Casimir inequalities for the spin-(1, ½, ½, ½, ½) Heisenberg chain of corner-sharing octahedra

Each cell n ∈ ℤ has spins aₙ, bₙ, cₙ, dₙ and fₙ of lengths 1, ½, ½, ½ and ½ (ħ = 1), and

H = Σₙ [aₙ·bₙ + aₙ·cₙ + aₙ·dₙ + aₙ·fₙ + bₙ·aₙ₊₁ + cₙ·aₙ₊₁ + dₙ·aₙ₊₁ + fₙ·aₙ₊₁ + 2 (bₙ·cₙ + bₙ·dₙ + cₙ·fₙ + dₙ·fₙ)].

Bound the ground-state energy per cell, e, in exact rationals by adding angular momenta.

Bounds and percentage ranges are rounded outwards (lower ends down, upper ends up), but a fraction's decimal after ≈ is rounded to the nearest. The gap and percentages come from the printed bounds.

Averaged over n, let x = ⟨aₙ·bₙ + aₙ·cₙ + aₙ·dₙ + aₙ·fₙ + bₙ·aₙ₊₁ + cₙ·aₙ₊₁ + dₙ·aₙ₊₁ + fₙ·aₙ₊₁⟩/8 and y = ⟨bₙ·cₙ + bₙ·dₙ + cₙ·fₙ + dₙ·fₙ⟩/4, so that e = 8x + 8y. A block here is two groups of spins, with one coupling inside each and one between them. The pairs in a group of total length A add up to [A(A + 1) − Σs(s + 1)]/2, and groups of lengths A ≥ B have a scalar product in [−B(A + 1), AB]. A block's lowest level, averaged over its images under the lattice's symmetries, is a linear inequality on the means, and a linear program combines these.

Single bonds give x ≥ −1 and y ≥ −3/4, so e ≥ −8 − 6 = −14.

Blocks of three spins:
- With b₁ + c₁ of length 0 or 1, a₁·(b₁ + c₁) + 2 b₁·c₁ is at least 0 − 3/2 = −3/2 or −2 + 1/2 = −3/2, so x + y ≥ −3/4 (the last optimum had −7/4).
Then e = 8(x + y) ≥ −6. An optimal point is x = −3/4, y = 0.

Blocks of up to four spins:
- With b₁ + c₁ of length 0 or 1, (a₁ + a₂)·(b₁ + c₁) + 3 b₁·c₁ is at least 0 − 9/4 = −9/4 or −3 + 3/4 = −9/4, so 4x + 3y ≥ −9/4 (was −3).
- b₁·(c₁ + d₁) ≥ −½×(1 + 1), so y ≥ −1/2.
Then e = 2(4x + 3y) + 2y ≥ −9/2 − 1 = −11/2 = −5.5. An optimal point is x = −3/16, y = −1/2. Such blocks of five or six gain nothing without uncoupled pairs.

Bring in the uncoupled p = ⟨bₙ·fₙ + cₙ·dₙ⟩/2, which must cancel in the end:
- With b₁ + c₁ + d₁ + f₁ of length 0, 1 or 2, (a₁ + a₂)·(b₁ + c₁ + d₁ + f₁) + 3 (b₁·c₁ + b₁·d₁ + b₁·f₁ + c₁·d₁ + c₁·f₁ + d₁·f₁) is at least 0 − 9/2 = −9/2, −3 − 3/2 = −9/2 or −6 + 9/2 = −3/2, so 4x + 6y + 3p ≥ −9/4.
- c₁·d₁ ≤ ½×½, so p ≤ 1/4.
Then e = (4/3)(4x + 3y) + (2/3)(4x + 6y + 3p) − 2p ≥ −3 − 3/2 − 1/2 = −5. An optimal point is x = −3/8, y = −1/4, p = 1/4.

All two-group blocks of up to six among nine consecutive spins (ordered a₁, b₁, c₁, d₁, f₁, a₂, …), with 10 unknowns, stay at −5. The uncoupled p was picked with hindsight, by trying subsets of the means in this program's certificate.

From above, take products of blocks in which two groups at full length are coupled to their least total spin. The projection theorem gives the moments, and a bond between blocks has their product. Periods of 1 and 2 cells were searched.
- Single spins, repeated every cell: point a₁, c₁, d₁ up and b₁, f₁ down. Then x = (−4×1/2 + 4×1/2)/8 = 0 and y = −1/4, so e ≤ −2.
- Pairs, repeated every two cells: couple a₁ with b₁ to total spin ½, pointing up, so that ⟨a₁·b₁⟩ = −1, ⟨aᶻ₁⟩ = 2/3 and ⟨bᶻ₁⟩ = −1/6; likewise a₂ with c₁, pointing up; couple d₁ with f₁ to a singlet, so that ⟨d₁·f₁⟩ = −3/4; likewise b₂ with c₂; likewise d₂ with f₂. Then x = (−2×1 + 12×0 − 2×1/9)/16 = −5/36 and y = (1/36 − 3×3/4 + 4×0)/8 = −5/18, so e ≤ −10/3 ≈ −3.3333.
- Up to four spins, repeated every cell: couple b₁ + f₁ (spin 1) with c₁ + d₁ (spin 1) to a singlet, so that, for example, ⟨b₁·c₁⟩ = −1/2; point a₁ up. Then x = 0 and y = −1/2, so e ≤ −4.

Numerically, weighted clusters of 11 spins certify e ≥ −4.874 (0.9 s for the best cluster tried), and a matrix-product state of bond dimension 32 certifies e ≤ −4.802 (2 s). The gap between the rational bounds −5 and −4 is 1.00, about 21% of |e| ≈ 4.802. By the numerical bounds, the rational lower bound's own error is 12 to 20% of that gap.

The matrix-product state has x = −0.35036, y = −0.25000 and p = 0.25000 (uncertified). Its excess over −5, which includes its own error, is the sum of each inequality's slack times its multiplier:

inequality | slack | multiplier | product
4x + 3y ≥ −9/4 | 0.09856 | 4/3 | 0.1314
4x + 6y + 3p ≥ −9/4 | 0.09856 | 2/3 | 0.0657
p ≤ 1/4 | 0.00000 | 2 | 0.0000

These products, from the rounded means, add up to 0.1971.

With coupling J on the y bonds, e = 8x + 4Jy. Keep to coupled pairs. Other blocks then matter too:
- a₂·(b₁ + c₁ + d₁ + f₁ + b₂) ≥ −1×(5/2 + 1), so x ≥ −7/10.

J | optimal x, y | e ≥
0 to 3/2 | −7/10, 11/60 | −28/5 + (11/15)J
3/2 to 4 | −3/16, −1/2 | −3/2 − 2J